A trapped atom with Weyl spin–orbit coupling

A spin-½ particle in three continuum dimensions has H = ½p² + ½r² + 0.75σ·p, with Pauli matrices σ and ħ = m = 1. Enclose E, the second level of total angular momentum J = 3/2.

Bounds, including intermediate ones, are rounded outwards (lower ones down, upper ones up). Relative gaps and percentages come from the printed numbers.

The oscillator states (n, ℓ) in this sector have ℓ = 1 or 2, and energy 2n + ℓ + 3/2. The term in σ·p joins (n, 1) to (n, 2), with the squared element 0.5625(n + 5/2), and (n, 2) to (n + 1, 1), with 0.5625(n + 1). The sector is a chain with energies aᵢ and bonds bᵢ from i to i + 1:
i | n, ℓ | aᵢ | bᵢ²
0 | 0, 1 | 2.5 | 45/32
1 | 0, 2 | 3.5 | 0.5625
2 | 1, 1 | 4.5 | 63/32
3 | 1, 2 | 5.5 | 1.125
4 | 2, 1 | 6.5 | 81/32
5 | 2, 2 | 7.5 | 1.6875
6 | 3, 1 | 8.5 | 99/32
7 | 3, 2 | 9.5 | 2.25
8 | 4, 1 | 10.5 | 3.65625
9 | 4, 2 | 11.5 | 2.8125

Cutting the chain gives upper bounds. For lower bounds, Cauchy–Schwarz trades each bond b of the tail for shifts −w and −b²/w of its two sites. If the tail then stays above ε, there are at most as many levels below ε as negative pivots dᵢ = aᵢ − ε − bᵢ²/dᵢ₊₁.

Keep 4 sites, with w alternating between 0.43 and 0.66 from b₃ on. Site 4 becomes 6.5 − 0.66 − 1.125/0.43 ≥ 3.22, and site 5 becomes 7.5 − 0.43 − (81/32)/0.66 ≥ 3.23. Every two sites these rise by 0.69 and 1.1. At ε = 3.20:
  d₃ = 2.3 − 0.43 ≈ 1.87
  d₂ = 1.3 − (63/32)/1.87 ≈ 0.24719
  d₁ = 0.3 − 0.5625/0.24719 ≈ −1.976
  d₀ = −0.7 + (45/32)/1.976 ≈ 0.012
With one negative pivot, E ≥ 3.20. The plain cut at ε = 3.31 has
  d₃ = 2.19
  d₂ = 1.19 − (63/32)/2.19 ≈ 0.29103
  d₁ = 0.19 − 0.5625/0.29103 ≈ −1.7428
  d₀ = −0.81 + (45/32)/1.7428 ≈ −0.0031
With two negative pivots, E ≤ 3.31.

Keep 8 sites, with w alternating between 0.33 and 0.46 from b₇ on. Site 8 becomes 10.5 − 0.46 − 2.25/0.33 ≥ 3.221818, and site 9 becomes 11.5 − 0.33 − 3.65625/0.46 ≥ 3.221630. Every two sites these rise by 0.30 and 0.78. At ε = 3.203578:
  d₇ = 6.296422 − 0.33 ≈ 5.96642
  d₆ = 5.296422 − (99/32)/5.96642 ≈ 4.777895
  d₅ = 4.296422 − 1.6875/4.777895 ≈ 3.943233
  d₄ = 3.296422 − (81/32)/3.943233 ≈ 2.6544995
  d₃ = 2.296422 − 1.125/2.6544995 ≈ 1.87261329
  d₂ = 1.296422 − (63/32)/1.87261329 ≈ 0.24508374
  d₁ = 0.296422 − 0.5625/0.24508374 ≈ −1.9987119
  d₀ = −0.703578 + (45/32)/1.9987119 ≈ 0.00000014
With one negative pivot, E ≥ 3.203578. The plain cut at ε = 3.203593 has
  d₇ = 6.296407
  d₆ = 5.296407 − (99/32)/6.296407 ≈ 4.8050553
  d₅ = 4.296407 − 1.6875/4.8050553 ≈ 3.94521437
  d₄ = 3.296407 − (81/32)/3.94521437 ≈ 2.65480688
  d₃ = 2.296407 − 1.125/2.65480688 ≈ 1.87264736
  d₂ = 1.296407 − (63/32)/1.87264736 ≈ 0.24508787
  d₁ = 0.296407 − 0.5625/0.24508787 ≈ −1.9986882
  d₀ = −0.703593 + (45/32)/1.9986882 ≈ −0.0000065
With two negative pivots, E ≤ 3.203593.

In exact arithmetic, with gaps relative to the oscillator energy 1:
sites | first w | lower | upper | relative gap | seconds
2 | 0.93 | 2.7 | 4.3 | 1.6 | 0.03
3 | 1.1 | 3.16 | 3.80 | 0.64 | 0.04
4 | 0.43 | 3.20 | 3.31 | 0.11 | 0.04
5 | 0.65 | 3.203 | 3.226 | 0.023 | 0.04
6 | 0.36 | 3.2035 | 3.2059 | 0.0024 | 0.04
8 | 0.33 | 3.203578 | 3.203593 | 1.5e-5 | 0.04
10 | 0.32 | 3.203578063 | 3.203578103 | 4.0e-8 | 0.04

The eigenstate's weights on sites 0 to 7 are about 0.14605, 0.05141, 0.48147, 0.27031, 0.04316, 0.00703, 5.2e-4 and 4.5e-5 (uncertified). Second-order perturbation theory from site 1 gives 3.5 + (45/32)/1 − 0.5625/1 ≈ 4.344, which is above the best upper bound by 114% of 1.

The lowest level at four values of J:
J | without σ·p | lower | upper
1/2 | 1.5 | 0.88106 | 0.88107
3/2 | 2.5 | 1.63392 | 1.63393
5/2 | 3.5 | 2.42873 | 2.42874
7/2 | 4.5 | 3.24926 | 3.24927
Of these, J = 1/2 is the lowest.